Freezing one spin at a time: a lower bound for a 15-site piece of the square lattice in the attractive Hubbard model

The sites, with one orbital each, lie on a square grid:

 1   2   3   4       5   6
         7   8   9  10  11
            12  13  14  15

The 19 nearest-neighbour bonds are 1–2–3–4, 5–6, 7–8–9–10–11, 12–13–14–15, 3–7, 4–8, 5–10, 6–11, 8–12, 9–13, 10–14 and 11–15. The Hamiltonian is H = −Σ tᵢⱼhᵢⱼ + U Σ nᵢ↑nᵢ↓, where hᵢⱼ = Σσ (c†ᵢσ cⱼσ + h.c.) hops along a bond. The hopping tᵢⱼ is −0.2 on the diagonals 2–7, 3–8, 4–7, 4–9, 5–9, 5–11, 6–10, 7–12, 8–13, 9–12, 9–14, 10–13, 10–15 and 11–14, and 1 on the other bonds, with U = −4.

We bound E₀, the lowest energy of this finite lattice model with 12 electrons, from below using only 15×15 matrices.

Bounds are rounded outwards (lower ones down, upper ones up), unless marked “about”. Gaps and percentages come from the printed numbers.

The one-electron levels are −2.439, −2.053, −1.680, −1.284, −0.947, −0.752, −0.547, −0.226, −0.033, 0.371, 0.830, 1.141, 1.741, 2.594 and 3.284, so 12 free electrons close a shell below a gap of 0.205. Minimizing the one-body part and the interaction separately gives about −42.31. From above, the best determinant found gives −31.585 and a matrix-product state of bond dimension 200 gives E₀ ≤ −32.784, a correlation energy of 1.199.

Every multiplet has a state with six electrons of each spin. Write H = H↑ + H↓, where H↑ has the up spins' one-body terms and half of the interaction. The down electrons don't move in H↑ (a Falicov–Kimball model), so its minimum is found by freezing them on six sites, lowering those by 2, and filling the lowest six levels. H↓ has the same minimum. There are 5,005 patterns, and all were bounded in interval arithmetic in 0.4 s. These are the lowest eight and the highest two. A bond is cut if just one of its ends holds a frozen electron.

frozen on | equivalent patterns | nearest-neighbour bonds cut | moving electrons there | energy ≥
{3, 6, 8, 10, 13, 15} | 1 | 18 | 4.84 | −17.1725
{2, 6, 8, 10, 13, 15} | 1 | 17 | 4.78 | −17.0869
{1, 3, 6, 8, 10, 13} | 1 | 17 | 4.85 | −16.9904
{1, 3, 8, 10, 13, 15} | 1 | 17 | 4.84 | −16.9800
{3, 5, 8, 9, 11, 14} | 1 | 16 | 4.80 | −16.9338
{1, 3, 5, 8, 11, 13} | 1 | 16 | 4.81 | −16.9108
{1, 3, 8, 10, 11, 13} | 1 | 16 | 4.81 | −16.9094
{3, 5, 8, 10, 13, 15} | 1 | 16 | 4.79 | −16.9003
{1, 2, 4, 6, 11, 15} | 1 | 6 | 4.07 | −15.5026
{1, 2, 6, 7, 11, 15} | 1 | 6 | 4.09 | −15.4985

With {3, 6, 8, 10, 13, 15} frozen, the filled levels are −3.625, −3.267, −2.930, −2.643, −2.450 and −2.258, and the next is −0.875. No pattern cuts more than its 18 bonds. Before rounding, the filled levels add up to the table's first energy, so E₀ ≥ 2×(−17.1725) = −34.3450. That closes 84% of the distance from −42.31 to the upper bound and leaves 130% of the correlation energy.

Nothing yet makes the frozen and the moving electrons share one density, as the two spins do at Sᶻ = 0 in any multiplet. Adding Σ wᵢ(nᵢ↑ − nᵢ↓) to H↑ and subtracting it from H↓ leaves H unchanged, and keeps the halves mirror images. A moving electron now pays wᵢ and a frozen one −wᵢ. The table gives densities per spin and site for the pattern above, each rounded on its own, and tuned values of w, with w₁ = 0.

site | frozen | moving | trial state | w
1 | 0 | 0.02 | 0.17 | 0
2 | 0 | 0.11 | 0.45 | −0.56
3 | 1 | 0.76 | 0.47 | −0.88
4 | 0 | 0.12 | 0.19 | −0.38
5 | 0 | 0.15 | 0.38 | −0.47
6 | 1 | 0.84 | 0.48 | −0.9
7 | 0 | 0.11 | 0.21 | −0.36
8 | 1 | 0.78 | 0.59 | −0.6
9 | 0 | 0.16 | 0.36 | −0.67
10 | 1 | 0.81 | 0.58 | −0.77
11 | 0 | 0.18 | 0.42 | −0.87
12 | 0 | 0.13 | 0.28 | −0.29
13 | 1 | 0.81 | 0.55 | −0.84
14 | 0 | 0.19 | 0.40 | −0.83
15 | 1 | 0.84 | 0.48 | −0.89

lowest patterns now | bonds cut | filled levels' sum ≥ | Σw over the pattern | energy ≥
{3, 6, 8, 10, 13, 15} | 18 | −21.8156 | −4.88 | −16.9356
{2, 6, 8, 10, 13, 15} | 17 | −21.4949 | −4.56 | −16.9349
{2, 5, 7, 11, 12, 14} | 14 | −20.3138 | −3.38 | −16.9338
{2, 7, 9, 11, 12, 14} | 15 | −20.5137 | −3.58 | −16.9337
{1, 3, 5, 8, 11, 14} | 16 | −20.5836 | −3.65 | −16.9336
{2, 4, 5, 9, 11, 14} | 15 | −20.7127 | −3.78 | −16.9327

So E₀ ≥ 2×(−16.9356) = −33.8712, and the gap shrinks by 30%, to 91% of the correlation energy. For other U and electron numbers N the same steps give:

U | N | a lowest pattern at w = 0 | bonds cut | E₀ ≥ | with tuned w | E₀ ≤ (determinant)
0.5 | 12 | {1, 4, 5, 7, 9, 11} | 13 | −17.413 | −17.183 | −17.070
2 | 12 | {1, 4, 5, 7, 9, 12} | 12 | −15.360 | −14.830 | −13.454
4 | 12 | {1, 2, 4, 7, 9, 12} | 10 | −13.839 | −13.080 | −10.158
8 | 12 | {1, 2, 3, 4, 7, 12} | 4 | −12.533 | −11.691 | −8.052
16 | 12 | {1, 2, 3, 4, 7, 12} | 4 | −12.013 | −11.156 | −7.666
−4 | 6 | {3, 8, 10} | 11 | −18.654 | −18.041 | −16.731
−4 | 8 | {3, 8, 10, 13} | 14 | −24.215 | −23.554 | −21.942
−4 | 10 | {3, 6, 8, 10, 13} | 16 | −29.334 | −28.784 | −26.792
−4 | 14 | {1, 3, 6, 8, 10, 13, 15} | 19 | −38.990 | −38.765 | −36.035
−4 | 16 | {2, 4, 5, 7, 9, 11, 12, 14} | 19 | −43.358 | −43.057 | −40.311
−4 | 18 | {1, 3, 4, 5, 7, 9, 11, 12, 14} | 17 | −46.956 | −46.660 | −43.920